Glauber dynamics of the three-state Potts model on the sawtooth chain

Every site of the sawtooth chain (each base site has 2 base bonds and 2 slanted bonds; each tip site has 2 slanted bonds) has a colour a, b or c. A configuration's weight has a factor 5/6 per base bond with equal colours and 5/2 per slanted bond with equal colours. At rate 1 each site is redrawn given the rest. Bound the generator's least nonzero decay rate Δ, for all large periodic systems whose length is a multiple of 6 cells.

All bounds and ranges are rounded outwards (lower limits down, upper ones up). The percentage width comes from the printed bounds.

Dobrushin's bound. A one-site difference between two coupled copies heals at rate 1. It spreads to a neighbour no faster than its influence, the total variation by which it changes that neighbour's law. So Δ ≥ 1 − Σ influence. Throughout, outside neighbours are treated as independent, even if shared or adjacent, which only adds cases. A site's law, as one neighbour (the partner) changes, with one row for each value of its odds, up to symmetry:
other neighbours | odds a:b:c without the partner | odds if the partner is a, b, c | influence (decimals rounded up)
base site, base bond:
base a, slanted bc | 1:3:3 | 5:18:18, 2:5:6, 2:6:5 | 1/13
base a, slanted bb | 10:75:12 | 25:225:36, 20:125:24, 2:15:2 | 160/3211
base a, slanted ab | 25:30:12 | 125:180:72, 25:25:12, 5:6:2 | 0.0743
base a, slanted aa | 125:24:24 | 625:144:144, 125:20:24, 125:24:20 | 0.0551
base site, slanted bond:
base ab, slanted c | 1:1:3 | 5:2:6, 2:5:6, 2:2:15 | 81/247
base ab, slanted a | 25:10:12 | 125:20:24, 25:25:12, 5:2:6 | 60/169
base aa, slanted b | 25:90:36 | 125:180:72, 25:225:36, 5:18:18 | 0.3477
base aa, slanted a | 125:72:72 | 625:144:144, 125:180:72, 125:72:180 | 0.3530
tip site, slanted bond:
slanted a | 5:2:2 | 25:4:4, 5:5:2, 5:2:5 | 15/44
Here weighting base and tip sites 11:10 multiplies each term by the neighbour's weight over the site's, and 1 − max(2·1/13 + (20/11)·15/44, (11/5)·60/169) gives Δ ≥ 37/169.

Pairs. Minus the generator is a sum H of projectors hₓ = 1 − (conditional average over site x), which commute unless adjacent, so H² ≥ H + Σ{h,h′} over bonds. Also {h,h′} ≥ −c(th + h′/t) for any t > 0, with c the two sites' maximal correlation given the rest. The largest distinct values:
bond | their odds without each other | joint weights | c²
base | 25:30:12, 25:30:12 | [[625,900,360], [900,900,432], [360,432,144]] | 0.00534
base | 25:30:12, 30:25:12 | [[125,125,60], [180,125,72], [72,60,24]] | 0.00531
base | 25:30:12, 3:3:1 | [[125,150,50], [180,150,60], [72,72,20]] | 0.00561
base | 1:3:3, 1:3:3 | [[5,18,18], [18,45,54], [18,54,45]] | 1/169
slanted | 125:72:72, 5:2:2 | [[3125,500,500], [720,720,288], [720,288,720]] | 0.1203
slanted | 25:90:36, 2:5:2 | [[125,125,50], [180,1125,180], [72,180,180]] | 0.1134
slanted | 25:10:12, 5:2:2 | [[625,100,100], [100,100,40], [120,48,120]] | 0.1182
slanted | 1:1:3, 2:2:5 | [[10,4,10], [4,10,10], [12,12,75]] | 0.1118
So c ≤ 1/13 on base bonds and 0.3469 on slanted bonds. Then weighting base and tip sites 9:8 multiplies each term by the neighbour's weight over the site's, and 1 − max(2·1/13 + (16/9)·0.3469, (9/4)·0.3469) gives Δ ≥ 0.219.

Clusters. A semidefinite program shares the products in H² among the bonds and the connected sets of k sites, so that each set's Σb{h,h′} + Σah is ≥ 0 for every boundary. Then Δ ≥ 1 − Σa, summed over the sets that contain a site.
k | shapes | boundary cases | Δ ≥ (each a constant) | Δ ≥ (each a depends on the neighbours) | unknowns in the latter | seconds
2 | 2 | 225 | 0.225 | 0.261 | 117 | 0.2
3 | 4 | 1818 | 0.401 | 0.419 | 492 | 47
Without the positive products of non-neighbours, k = 3 gives 0.417.

Upper bound. Δ ≤ ⟨H²⟩/⟨H⟩ for any test function. Take Σεₓuₓ, with u = 1, 0, 0 on a, b, c and ε of one sign. With dₓ = hₓuₓ, the ratio is 1 + 2Σ_bonds Re(ε*ε′)⟨dd′⟩/Σ_sites |ε|²⟨d²⟩. Each average lies between its extremes over all boundary conditions of a surrounding patch:
patch | ⟨d²⟩ base | ⟨d²⟩ tip | ⟨dd′⟩ base | ⟨dd′⟩ slanted | Δ ≤
7 sites (0.04 s) | 0.18 to 0.184 | 0.179 to 0.182 | 0.00904 to 0.00932 | −0.0546 to −0.0534 | 0.468
10 sites (0.07 s) | 0.1812 to 0.1816 | 0.18 to 0.182 | 0.00909 to 0.00923 | −0.0541 to −0.0537 | 0.461
12 sites (0.3 s) | 0.1813 to 0.1815 | 0.18057 to 0.18068 | 0.00913 to 0.00915 | −0.05388 to −0.05381 | 0.457
Per cell, the last is 1 + (2·0.00915 − 4·0.05381)/(0.1815 + 0.18068). So 0.419 ≤ Δ ≤ 0.457, a width of 8.3% of the upper bound.